Anticommutation bounds for the Kitaev model in a field on a trivalent cage of 3 quadrilaterals, 6 pentagons and 1 hexagon

With Pauli matrices X, Y, Z on 16 sites, H is the sum of
2XᵢXⱼ on i–j = 1–7, 2–9, 3–15, 4–5, 6–12, 8–11, 10–14, 13–16
YᵢYⱼ on i–j = 1–4, 2–3, 5–16, 6–7, 8–9, 10–11, 12–13, 14–15
3ZᵢZⱼ on i–j = 1–2, 3–4, 5–6, 7–8, 9–10, 11–12, 13–14, 15–16
−Zᵢ on every site
Bound its lowest eigenvalue E₀.

Bounds, including those on the stars' eigenvalues, are rounded outwards (lower ones down, upper ones up). Percentages come from the printed bounds.

The 40 terms alone give E₀ ≥ −8×2 − 24×1 − 8×3 = −64. If strings P anticommute in pairs, (Σ cP)² = Σ c². Split H into such groups, and add up their minima:
  2X₁X₇ + Y₁Y₄ + 3Z₁Z₂ ≥ −√14
  2X₂X₉ + 3Z₉Z₁₀ ≥ −√13
  2X₃X₁₅ + Y₂Y₃ + 3Z₃Z₄ ≥ −√14
  2X₄X₅ + Y₅Y₁₆ + 3Z₅Z₆ ≥ −√14
  2X₆X₁₂ + Y₁₂Y₁₃ + 3Z₁₁Z₁₂ ≥ −√14
  2X₈X₁₁ + Y₈Y₉ + 3Z₇Z₈ ≥ −√14
  2X₁₀X₁₄ + Y₁₄Y₁₅ + 3Z₁₃Z₁₄ ≥ −√14
  2X₁₃X₁₆ + 3Z₁₅Z₁₆ ≥ −√13
  Y₆Y₇ − Z₆ ≥ −√2
  Y₁₀Y₁₁ − Z₁₀ ≥ −√2
  the 14 terms left, one by one, ≥ −14
So E₀ ≥ −6×√14 − 2×√13 − 2×√2 − 14×1 ≥ −46.490.

Halving some terms between two groups does better:
  X₁X₇ + 0.5Y₁Y₄ − Z₁ ≥ −1.5
  X₁X₇ + 0.5Y₆Y₇ − Z₇ ≥ −1.5
  X₂X₉ + 0.5Y₂Y₃ + 3Z₁Z₂ ≥ −√10.25
  X₂X₉ + 0.5Y₈Y₉ + 3Z₉Z₁₀ ≥ −√10.25
  X₃X₁₅ + 0.5Y₂Y₃ + 3Z₃Z₄ ≥ −√10.25
  X₃X₁₅ + 0.5Y₁₄Y₁₅ + 3Z₁₅Z₁₆ ≥ −√10.25
  X₄X₅ + 0.5Y₁Y₄ − Z₄ ≥ −1.5
  X₄X₅ + 0.5Y₅Y₁₆ − Z₅ ≥ −1.5
  X₆X₁₂ + 0.5Y₆Y₇ + 3Z₅Z₆ ≥ −√10.25
  X₆X₁₂ + 0.5Y₁₂Y₁₃ − Z₁₂ ≥ −1.5
  X₈X₁₁ + 0.5Y₈Y₉ + 3Z₇Z₈ ≥ −√10.25
  X₈X₁₁ + 0.5Y₁₀Y₁₁ + 3Z₁₁Z₁₂ ≥ −√10.25
  X₁₀X₁₄ + 0.5Y₁₀Y₁₁ − Z₁₀ ≥ −1.5
  X₁₀X₁₄ + 0.5Y₁₄Y₁₅ − Z₁₄ ≥ −1.5
  X₁₃X₁₆ + 0.5Y₅Y₁₆ − Z₁₆ ≥ −1.5
  X₁₃X₁₆ + 0.5Y₁₂Y₁₃ + 3Z₁₃Z₁₄ ≥ −√10.25
  the 8 terms left, one by one, ≥ −8
So E₀ ≥ −8×1.5 − 8×√10.25 − 8×1 ≥ −45.613.

Or split H into stars, each with the field on a site and half of each of its bonds. Their lowest eigenvalues are at least −2.739 for {1…16}, so E₀ ≥ −43.824.

From above, take a stabilizer state with Z₁ = Z₄ = Z₆ = Z₈ = Z₁₀ = Z₁₁ = Z₁₄ = Z₁₆ = +1 and Z₁Z₂ = Z₃Z₄ = Z₅Z₆ = Z₇Z₈ = Z₉Z₁₀ = Z₁₁Z₁₂ = Z₁₃Z₁₄ = Z₁₅Z₁₆ = −1. Then Z₂ = Z₁Z₂·Z₁ = −1 (frustrated), Z₃ = Z₃Z₄·Z₄ = −1 (frustrated), Z₅ = Z₅Z₆·Z₆ = −1 (frustrated), Z₇ = Z₇Z₈·Z₈ = −1 (frustrated), Z₉ = Z₉Z₁₀·Z₁₀ = −1 (frustrated), Z₁₂ = Z₁₁Z₁₂·Z₁₁ = −1 (frustrated), Z₁₃ = Z₁₃Z₁₄·Z₁₄ = −1 (frustrated) and Z₁₅ = Z₁₅Z₁₆·Z₁₆ = −1 (frustrated). The other 16 terms average 0, as each anticommutes with one of these (X₁X₇ with Z₁, X₂X₉ with Z₁Z₂, X₃X₁₅ with Z₃Z₄, X₄X₅ with Z₄, X₆X₁₂ with Z₆, X₈X₁₁ with Z₈, X₁₀X₁₄ with Z₁₀, X₁₃X₁₆ with Z₁₆, …). So E₀ ≤ −8×3 − 8×1 + 8×1 = −24.

A Lanczos vector on 65,536 states certifies E₀ ≤ −28.29530. Relative to that upper bound, the groups are 61% off, the stars 55% and the stabilizer state 15%. A moment bound minimizes ⟨H⟩ requiring only ⟨O†O⟩ ≥ 0, for O in the span of 1 and:
  the 48 single Paulis (248 moments after symmetry): E₀ ≥ −48.029, 70% off
  the 40 terms, knowing only which anticommute (Lovász): E₀ ≥ −43.818, 55% off
  the terms, with their true products (716 moments, 0.1 s): E₀ ≥ −31.159, 10% off
  + all strings on a site or bond (4245 moments, 17 s): E₀ ≥ −30.176, 6.6% off

Uncertified means of each type of term:
term | Lovász | last relaxation | a ground state
XX | −0.365 | −0.554 | −0.426
YY | −0.183 | −0.286 | −0.260
ZZ | −0.913 | −0.761 | −0.776
Z | 0.913 | 0.048 | 0.049